Power iteration with two-sided bounds for the quantum dimer model on a graph of twelve sites and 21 bonds

The bonds ⟨ij⟩ are 1–2, 2–3, 2–4, 2–5, 3–5, 3–6, 4–5, 4–7, 4–8, 5–6, 5–8, 5–9, 6–9, 6–10, 8–9, 8–11, 9–10, 9–11, 9–12, 10–12, 11–12. The states are the coverings of all sites by disjoint bonds. Each way of re-pairing two dimers has amplitude −t, and adds v to the energy of the covering that allows it. Enclose the lowest eigenvalue E₀ for
  (a) t = 1; v = −3
  (b) t = 2; v = −3
  (c) t = 1; v = 0
  (d) t = 3; v = −4

Bounds are rounded outwards (lower ones down, upper ones up). Percentages come from the rounded numbers as printed.

(a) No off-diagonal element is positive, so by Perron–Frobenius some ground state is nonnegative and has every symmetry. The amplitudes are ψ₁ on [1–2 3–5 4–7 6–9 8–11 10–12], ψ₂ on [1–2 3–5 4–7 6–10 8–9 11–12], ψ₃ on [1–2 3–5 4–7 6–10 8–11 9–12], ψ₄ on [1–2 3–6 4–7 5–8 9–10 11–12], ψ₅ on [1–2 3–6 4–7 5–8 9–11 10–12], ψ₆ on [1–2 3–6 4–7 5–9 8–11 10–12]. On the amplitudes, H acts as
  (Hψ)₁ = −6ψ₁ − ψ₃ − ψ₆
  (Hψ)₂ = −3ψ₂ − ψ₃
  (Hψ)₃ = −ψ₁ − ψ₂ − 6ψ₃
  (Hψ)₄ = −3ψ₄ − ψ₅
  (Hψ)₅ = −ψ₄ − 6ψ₅ − ψ₆
  (Hψ)₆ = −ψ₁ − ψ₅ − 6ψ₆

For any positive ψ, E₀ lies between the least and the greatest ratio Hψ/ψ (Collatz–Wielandt), taken entry by entry. A well-chosen constant minus H amplifies the ground state. Apply −3 − H repeatedly, removing common factors. Each row gives valid bounds, rounded outwards, with the first entry that sets each, and the best are kept:
ψ | Hψ | least ratio | greatest ratio
(1, 1, 1, 1, 1, 1) | (−8, −4, −8, −4, −8, −8) | −8.0000 (ψ₁) | −4.0000 (ψ₂)
(5, 1, 5, 1, 5, 5) | (−40, −8, −36, −8, −36, −40) | −8.0000 (ψ₁) | −7.2000 (ψ₃)
(25, 5, 21, 5, 21, 25) | (−196, −36, −156, −36, −156, −196) | −7.8400 (ψ₁) | −7.2000 (ψ₂)
(121, 21, 93, 21, 93, 121) | (−940, −156, −700, −156, −700, −940) | −7.7686 (ψ₁) | −7.4285 (ψ₂)
(577, 93, 421, 93, 421, 577) | (−4460, −700, −3196, −700, −3196, −4460) | −7.7297 (ψ₁) | −7.5268 (ψ₂)
The last ψ has ⟨H⟩ = −7968072/1037638 ≤ −7.6790.

Hence −7.7297 ≤ E₀ ≤ −7.6790, a gap of 3.0% of the trial energy's depth below the best unsymmetrized configuration (at −6). Numerically (uncertified) E₀ ≈ −7.6813, so the lower bound has 95% of the slack.

(b) Now
  (Hψ)₁ = −6ψ₁ − 2ψ₃ − 2ψ₆
  (Hψ)₂ = −3ψ₂ − 2ψ₃
  (Hψ)₃ = −2ψ₁ − 2ψ₂ − 6ψ₃
  (Hψ)₄ = −3ψ₄ − 2ψ₅
  (Hψ)₅ = −2ψ₄ − 6ψ₅ − 2ψ₆
  (Hψ)₆ = −2ψ₁ − 2ψ₅ − 6ψ₆

Apply −3 − H repeatedly:
ψ | Hψ | least ratio | greatest ratio
(1, 1, 1, 1, 1, 1) | (−10, −5, −10, −5, −10, −10) | −10.0000 (ψ₁) | −5.0000 (ψ₂)
(7, 2, 7, 2, 7, 7) | (−70, −20, −60, −20, −60, −70) | −10.0000 (ψ₁) | −8.5714 (ψ₃)
(49, 14, 39, 14, 39, 49) | (−470, −120, −360, −120, −360, −470) | −9.5919 (ψ₁) | −8.5714 (ψ₂)
(323, 78, 243, 78, 243, 323) | (−3070, −720, −2260, −720, −2260, −3070) | −9.5047 (ψ₁) | −9.2307 (ψ₂)
The last ψ has ⟨H⟩ = −3193900/338924 ≤ −9.4236.

Hence −9.5047 ≤ E₀ ≤ −9.4236, a gap of 2.4% of the trial energy's depth below the best unsymmetrized configuration (at −6). Numerically E₀ ≈ −9.4265, so the lower bound has 96% of the slack.

(c) Now
  (Hψ)₁ = −ψ₃ − ψ₆
  (Hψ)₂ = −ψ₃
  (Hψ)₃ = −ψ₁ − ψ₂
  (Hψ)₄ = −ψ₅
  (Hψ)₅ = −ψ₄ − ψ₆
  (Hψ)₆ = −ψ₁ − ψ₅

Apply 1 − H repeatedly:
ψ | Hψ | least ratio | greatest ratio
(1, 1, 1, 1, 1, 1) | (−2, −1, −2, −1, −2, −2) | −2.0000 (ψ₁) | −1.0000 (ψ₂)
(3, 2, 3, 2, 3, 3) | (−6, −3, −5, −3, −5, −6) | −2.0000 (ψ₁) | −1.5000 (ψ₂)
(9, 5, 8, 5, 8, 9) | (−17, −8, −14, −8, −14, −17) | −1.8889 (ψ₁) | −1.6000 (ψ₂)
(26, 13, 22, 13, 22, 26) | (−48, −22, −39, −22, −39, −48) | −1.8462 (ψ₁) | −1.6923 (ψ₂)
(74, 35, 61, 35, 61, 74) | (−135, −61, −109, −61, −109, −135) | −1.8244 (ψ₁) | −1.7428 (ψ₂)
The last ψ has ⟨H⟩ = (−9990 − 2135 − 6649 − 2135 − 6649 − 9990)/(5476 + 1225 + 3721 + 1225 + 3721 + 5476) = −1043/579 ≤ −1.8013.

Hence −1.8244 ≤ E₀ ≤ −1.8013, a gap of 1.3% of the trial energy's depth below the best unsymmetrized configuration (at 0). Numerically E₀ ≈ −1.8019, so the lower bound has 97% of the slack.

(d) Now
  (Hψ)₁ = −8ψ₁ − 3ψ₃ − 3ψ₆
  (Hψ)₂ = −4ψ₂ − 3ψ₃
  (Hψ)₃ = −3ψ₁ − 3ψ₂ − 8ψ₃
  (Hψ)₄ = −4ψ₄ − 3ψ₅
  (Hψ)₅ = −3ψ₄ − 8ψ₅ − 3ψ₆
  (Hψ)₆ = −3ψ₁ − 3ψ₅ − 8ψ₆

Apply −4 − H repeatedly:
ψ | Hψ | least ratio | greatest ratio
(1, 1, 1, 1, 1, 1) | (−14, −7, −14, −7, −14, −14) | −14.0000 (ψ₁) | −7.0000 (ψ₂)
(10, 3, 10, 3, 10, 10) | (−140, −42, −119, −42, −119, −140) | −14.0000 (ψ₁) | −11.9000 (ψ₃)
(100, 30, 79, 30, 79, 100) | (−1337, −357, −1022, −357, −1022, −1337) | −13.3700 (ψ₁) | −11.9000 (ψ₂)
(937, 237, 706, 237, 706, 937) | (−12425, −3066, −9170, −3066, −9170, −12425) | −13.2605 (ψ₁) | −12.9367 (ψ₂)
The last ψ has ⟨H⟩ = −37685774/2865148 ≤ −13.1531.

Hence −13.2605 ≤ E₀ ≤ −13.1531, a gap of 2.1% of the trial energy's depth below the best unsymmetrized configuration (at −8). Numerically E₀ ≈ −13.1564, so the lower bound has 97% of the slack.